Anticommuting sets for the transverse-field Ising model on an open chain of seven sites

Each site has a spin ½ with Pauli matrices X, Y, Z, and a string is a product of these. Enclose the lowest eigenvalue E₀ of
  (a) H = −3Z₁Z₂ − Z₂Z₃ − 3Z₃Z₄ − 2Z₄Z₅ − Z₅Z₆ − 2Z₆Z₇ − 2X₁ − 2X₂ − X₃ − 2X₄ − 2X₅ − 2X₆ − 2X₇
  (b) H = −Z₁Z₂ − Z₂Z₃ − Z₃Z₄ − Z₄Z₅ − Z₅Z₆ − Z₆Z₇ − 2X₁ − 2X₂ − 2X₃ − 2X₄ − 2X₅ − 2X₆ − 2X₇

Bounds are rounded outwards (lower ones down, upper ones up). Percentages come from the rounded numbers as printed.

(a) Giving each term its own lowest eigenvalue, E₀ ≥ −25. These terms anticommute:
  Z₁Z₂ with X₁, X₂
  Z₂Z₃ with X₂, X₃
  Z₃Z₄ with X₃, X₄
  Z₄Z₅ with X₄, X₅
  Z₅Z₆ with X₅, X₆
  Z₆Z₇ with X₆, X₇
A sum Σ aP of mutually anticommuting strings squares to Σ a², so it is at least −√(Σ a²). Splitting the terms into such groups,
  −2X₁ − 3Z₁Z₂ ≥ −√(4 + 9) = −√13
  −2X₂ − Z₂Z₃ ≥ −√(4 + 1) = −√5
  −2X₄ − 3Z₃Z₄ ≥ −√(4 + 9) = −√13
  −2X₅ − 2Z₄Z₅ ≥ −√(4 + 4) = −2√2
  −2X₆ − Z₅Z₆ ≥ −√(4 + 1) = −√5
  −2X₇ − 2Z₆Z₇ ≥ −√(4 + 4) = −2√2
  −X₃ ≥ −1
and E₀ ≥ −1 − 4√2 − 2√5 − 2√13 ≥ −18.3401.

Putting a = ⟨P⟩ gives Σ⟨P⟩² ≤ 1 on any such set. These inequalities can be added with weights, even where the sets overlap. The weighted sets
  4 × {Z₁Z₂, X₁}
  2 × {Z₁Z₂, X₂}
  2 × {Z₂Z₃, X₂}
  2 × {Z₃Z₄, X₃}
  4 × {Z₃Z₄, X₄}
  4 × {Z₄Z₅, X₅}
  3 × {Z₅Z₆, X₆}
  1 × {Z₆Z₇, X₆}
  4 × {Z₆Z₇, X₇}
add up to 6⟨Z₁Z₂⟩² + 2⟨Z₂Z₃⟩² + 6⟨Z₃Z₄⟩² + 4⟨Z₄Z₅⟩² + 3⟨Z₅Z₆⟩² + 5⟨Z₆Z₇⟩² + 4⟨X₁⟩² + 4⟨X₂⟩² + 2⟨X₃⟩² + 4⟨X₄⟩² + 4⟨X₅⟩² + 4⟨X₆⟩² + 4⟨X₇⟩² ≤ 26. By Cauchy–Schwarz, with each squared coupling divided by its coefficient in that sum,
  ⟨H⟩² ≤ 26·(9/6 + 1/2 + 9/6 + 4/4 + 1/3 + 4/5 + 4/4 + 4/4 + 1/2 + 4/4 + 4/4 + 4/4 + 4/4) = 4732/15,
so E₀ ≥ −17.7614.

For an upper bound, take these blocks side by side (unnormalized, with Z = 1 on ↑):
  |↑↑⟩ + |↑↓⟩ + |↓↑⟩ + 3|↓↓⟩ on sites 1 and 2, with ⟨X₁⟩ = ⟨X₂⟩ = ⟨Z₁Z₂⟩ = 2/3, ⟨Z₂⟩ = −2/3
  |↑↑⟩ + |↑↓⟩ + |↓↑⟩ + 5|↓↓⟩ on sites 3 and 4, with ⟨X₃⟩ = ⟨X₄⟩ = 3/7, ⟨Z₃⟩ = ⟨Z₄⟩ = −6/7, ⟨Z₃Z₄⟩ = 6/7
  |↑⟩ + 3|↓⟩ on site 5, with ⟨X₅⟩ = 3/5, ⟨Z₅⟩ = −4/5
  |↑↑⟩ + |↑↓⟩ + |↓↑⟩ + 2|↓↓⟩ on sites 6 and 7, with ⟨X₆⟩ = ⟨X₇⟩ = 6/7, ⟨Z₆⟩ = −3/7, ⟨Z₆Z₇⟩ = 3/7
A term's mean is the product of its parts' means in the blocks. This gives ⟨H⟩ = −3·(2/3) − (−2/3)·(−6/7) − 3·(6/7) − 2·(−6/7)·(−4/5) − (−4/5)·(−3/7) − 2·(3/7) − 2·(2/3) − 2·(2/3) − 3/7 − 2·(3/7) − 2·(3/5) − 2·(6/7) − 2·(6/7) = −1711/105 ≤ −16.2952.

Hence −17.7614 ≤ E₀ ≤ −16.2952, a gap of 9.0% of the trial energy's depth below the spectrum's mean (at 0). Numerically (uncertified) E₀ ≈ −16.7650, so the lower bound has 68% of the slack. In the numerical ground state the sets have Σ⟨P⟩² ≈ 0.98, 0.90, 0.75, 0.91, 0.93, 0.93, 0.82, 0.92, 0.99. Equality in the bound would need, among other things, ⟨X₄⟩ ≈ 0.73, ⟨Z₁Z₂⟩ ≈ 0.73 and ⟨Z₄Z₅⟩ ≈ 0.73, where that state has 0.56, 0.64 and 0.59.

(b) Term by term, E₀ ≥ −20. Grouping the terms,
  −2X₂ − Z₁Z₂ ≥ −√(4 + 1) = −√5
  −2X₃ − Z₂Z₃ ≥ −√(4 + 1) = −√5
  −2X₄ − Z₃Z₄ ≥ −√(4 + 1) = −√5
  −2X₅ − Z₄Z₅ ≥ −√(4 + 1) = −√5
  −2X₆ − Z₅Z₆ ≥ −√(4 + 1) = −√5
  −2X₇ − Z₆Z₇ ≥ −√(4 + 1) = −√5
  −2X₁ ≥ −2
and E₀ ≥ −2 − 6√5 ≥ −15.4165.

The weighted sets
  4 × {Z₁Z₂, X₁}
  1 × {Z₁Z₂, X₂}
  3 × {Z₂Z₃, X₂}
  1 × {Z₂Z₃, X₃}
  3 × {Z₃Z₄, X₃}
  2 × {Z₃Z₄, X₄}
  2 × {Z₄Z₅, X₄}
  3 × {Z₄Z₅, X₅}
  1 × {Z₅Z₆, X₅}
  3 × {Z₅Z₆, X₆}
  1 × {Z₆Z₇, X₆}
  4 × {Z₆Z₇, X₇}
add up to 5⟨Z₁Z₂⟩² + 4⟨Z₂Z₃⟩² + 5⟨Z₃Z₄⟩² + 5⟨Z₄Z₅⟩² + 4⟨Z₅Z₆⟩² + 5⟨Z₆Z₇⟩² + 4⟨X₁⟩² + 4⟨X₂⟩² + 4⟨X₃⟩² + 4⟨X₄⟩² + 4⟨X₅⟩² + 4⟨X₆⟩² + 4⟨X₇⟩² ≤ 28. By Cauchy–Schwarz,
  ⟨H⟩² ≤ 28·(1/5 + 1/4 + 1/5 + 1/5 + 1/4 + 1/5 + 4/4 + 4/4 + 4/4 + 4/4 + 4/4 + 4/4 + 4/4) = 1162/5,
so E₀ ≥ −15.2447.

For an upper bound, take these blocks side by side:
  4|↑↑⟩ + 3|↑↓⟩ + 3|↓↑⟩ + 4|↓↓⟩ on sites 1 and 2, with ⟨X₁⟩ = ⟨X₂⟩ = 24/25, ⟨Z₂⟩ = 0, ⟨Z₁Z₂⟩ = 7/25
  4|↑↑⟩ + 3|↑↓⟩ + 3|↓↑⟩ + 4|↓↓⟩ on sites 3 and 4, with ⟨X₃⟩ = ⟨X₄⟩ = 24/25, ⟨Z₃⟩ = ⟨Z₄⟩ = 0, ⟨Z₃Z₄⟩ = 7/25
  5|↑↑↑⟩ + 4|↑↑↓⟩ + 3|↑↓↑⟩ + 4|↑↓↓⟩ + 4|↓↑↑⟩ + 3|↓↑↓⟩ + 4|↓↓↑⟩ + 5|↓↓↓⟩ on sites 5, 6 and 7, with ⟨X₅⟩ = ⟨X₇⟩ = 32/33, ⟨Z₅⟩ = 0, ⟨X₆⟩ = 31/33, ⟨Z₅Z₆⟩ = ⟨Z₆Z₇⟩ = 8/33
This gives ⟨H⟩ = −7/25 − 7/25 − 8/33 − 8/33 − 2·(24/25) − 2·(24/25) − 2·(24/25) − 2·(24/25) − 2·(32/33) − 2·(31/33) − 2·(32/33) ≤ −14.4824.

Hence −15.2447 ≤ E₀ ≤ −14.4824, a gap of 5.3% of the trial energy's depth below the spectrum's mean (at 0). Numerically E₀ ≈ −14.7581, so the lower bound has 64% of the slack. In the ground state the sets have Σ⟨P⟩² ≈ 1.00, 0.94, 0.94, 0.94, 0.94, 0.94, 0.94, 0.94, 0.94, 0.94, 0.94, 1.00. Equality in the bound would need, among other things, ⟨Z₂Z₃⟩ ≈ 0.46, ⟨Z₅Z₆⟩ ≈ 0.46 and ⟨Z₁Z₂⟩ ≈ 0.37, where that state has 0.26, 0.26 and 0.25.